A moment bootstrap for the depleted Kondo model on the two-leg ladder at n = 1

Spin-½ electrons move on an infinite one-dimensional lattice with sites A, B, C and D in each cell. Each site i of kind A or D also has a localized spin ½, labelled i′. Each cell's bonds, with the far end's cell offset in brackets, are of two types:
  α (legs): A–C, B–D, C–A(1), D–B(1), with t = 1
  β (rungs): A–B, C–D, with t = 0.5
Each site has three bonds.

  H = −Σ_bonds t T_ij + Σ_sites J_K S_i·S_i′,

with T_ij = Σ_σ (c†_iσ c_jσ + h.c.), q_i = n_i − 1 and S_i the spin at i. Here J_K = 2 on A and D; J_K = 0 on B and C. There is n = 1 electron per site, and e is the ground-state energy per site. Which families of operators raise the lower bound on e most?

Bounds on e are rounded outwards (lower ones down, upper ones up). Gaps and percentages come from the rounded bounds.

For any operators O_a, the matrix ⟨O_a† O_b⟩ is positive semidefinite. The expectation values (moments) of a ground state averaged over the symmetries of H, particle–hole included, obey this. So the least energy of all symmetric moments that do, and that have the given density, is a lower bound, which a sum of squares certifies. Sites are named by position, so B1 is site B of cell 1. The equations of motion
  [c↑(A1), H] = −[c↑(C0) + c↑(C1)] − 0.5 c↑(B1) + (S(A1′)·σ c(A1))↑,
  [c↑(B1), H] = −[c↑(D0) + c↑(D1)] − 0.5 c↑(A1)
suggest which O to try, with σ the Pauli matrices.

Positive density matrices on single bonds, kept throughout, give e ≥ −2.54624. At that optimum the amplitudes g = ⟨c†_i↑ c_j↑⟩ around the unprimed orbital of site A have Σg² = 3 × 0.489² ≈ 0.717, above Pauli's limit ⟨n↑⟩(1 − ⟨n↑⟩) = 0.500 × 0.500 ≈ 0.250. Operators are taken from windows: those of radius 0 to 4, counted in bonds, around the sites A0 C0 hold 2, 6, 10, 14 and 18 sites. Taking as O every c_i and c†_i in the largest window gives −1.84532. That optimum has Σg² = 2 × 0.298² + 0.129² ≈ 0.194. The orbital is empty, spin up, spin down or doubly occupied with probabilities 0.1108, 0.3892, 0.3892 and 0.1108, for which Cauchy–Schwarz allows 0.3892(√0.1108 + √0.1108)² ≈ 0.172, so no state has these moments. Adding b_iσ = (2n_i,−σ − 1)c_iσ and S_i′ c_i gives −1.48509. With windows of radius 0, 1, 2, 3 and 4 this bound is −2.54624, −1.59260, −1.51191, −1.49122 and −1.48509.

Upper bounds come from trial states. Uncorrelated sites, filled at random so as to minimize just the on-site terms, have energy −0.75. A Fermi sea among frozen local spins (a net spin of 0.25 per site) gives e ≤ −1.35324. Matrix-product states of bond dimension 16, 40 and 100 give e ≤ −1.42417, −1.45925 and −1.46577, the last with Sᶻ = 1 per cell. A gap is the distance from a lower bound to −1.46577, relative to the energy −0.75 + 1.46577 = 0.71577 gained over the uncorrelated sites.

Each round now tries every remaining family and keeps the best. One-site operators fill the window of radius 2, and the others that of radius 1, which has 6 bonds. Here a pair i, j is a bond; a triple i, j, k is any three connected sites; l is two bonds from i. Adjoints and all spin components are included, and an index may be primed. The 3-site ρ is the density matrix of the sites A0 C0 A1, B0 D0 B1, A0 B0 C0 and A0 B0 D0. A ground state also has ⟨[H, O]⟩ = 0, which is tried for number-conserving O of low degree whose equation needs no new moments. Each entry is the rise of the rounded lower bound, in percent of the distance 0.01932 from −1.48509 to the upper bound, and 0 stands for anything under 0.05.
family | new moments at first | round 1 | round 2
{n_i, n_i², S_i S_i′, S_i, c†_i c_j} | 138 | 0 | 0
{c_i c_i, c_i c_j} | 32 | 0 | 0
q_i c_j | 93 | 0 | 0
S_i c_j | 210 | 0 | 0
c†_i c_j c_j | 91 | 0 | 0
S_i S_j | 79 | 0 | 0
S_i b_j | 180 | 0 | 0
c_i c_j c_k | 95 | 0 | 0
S_i c_l | 274 | 3.5 | kept
S_i S_l | 141 | 0 | 4.3
3-site ρ | 522 | 0 | 4.8
⟨[H, O]⟩ = 0 | 0 | no equations | no equations
Once S_i c_l is in, the gain from 3-site ρ grows from 0% to 4.8%. Once S_i c_l is in, the gain from S_i S_l grows from 0% to 4.3%.

In the ladder each row adds to those above it. The last columns are some uncertified means at one optimum. Sums and limits use their unrounded values.
added | moments | largest matrix | seconds for this solve alone | lower bound | gap | S_i·S_i′ on A and D | T_ij on α | T_ij on β | Σg² | its Cauchy–Schwarz limit
bonds only | 25 | 5 | <0.1 | −2.54624 | 151% | −0.102 | 1.955 | 1.955 | 0.717 | 0.250
c_i | 33 | 18 | <0.1 | −1.84532 | 53% | −0.526 | 1.190 | 0.514 | 0.194 | 0.172
{b_i, S_i′ c_i} | 73 | 45 | <0.1 | −1.48509 | 2.7% | −0.332 | 1.071 | 0.327 | 0.150 | 0.226
S_i c_l | 347 | 63 | 0.1 | −1.48441 | 2.6% | −0.330 | 1.073 | 0.324 | 0.151 | 0.227
3-site ρ | 846 | 63 | 0.7 | −1.48349 | 2.5% | −0.330 | 1.074 | 0.321 | 0.150 | 0.227
all the others at once | 2243 | 123 | 7 | −1.48251 | 2.3% | −0.316 | 1.084 | 0.328 | 0.154 | 0.232
A spin with three neighbours has Σ_j S_i·S_j ≥ −1.25. In the row 'bonds only', the unprimed orbital of site A holds a spin with probability 0.520, which allows −0.650, yet the sum is −1.103. The later rows respect this to 0.01 on that orbital.

From the bound −1.48349 after round 2, leaving out c_i costs 0.35529; {b_i, S_i′ c_i} costs 0.17458; S_i c_l costs 0.00160; 3-site ρ costs 0.00092.

The gap 0.01674 of the best bound splits among the terms of H by the difference of their uncertified means:
term | coefficient per site | mean in the bound | in the best trial state | part of the gap
S_i·S_i′ on A and D | 1 | −0.3163 | −0.3175 | −0.0012
T_ij on α bonds | −1 | 1.0843 | 1.0654 | 0.0189
T_ij on β bonds | −0.25 | 0.3278 | 0.3317 | −0.0010

Result: −1.48251 ≤ e ≤ −1.46577, a gap of 2.3%. The best mean-field energy found, −1.35324, is too high by 0.11253 to 0.12927.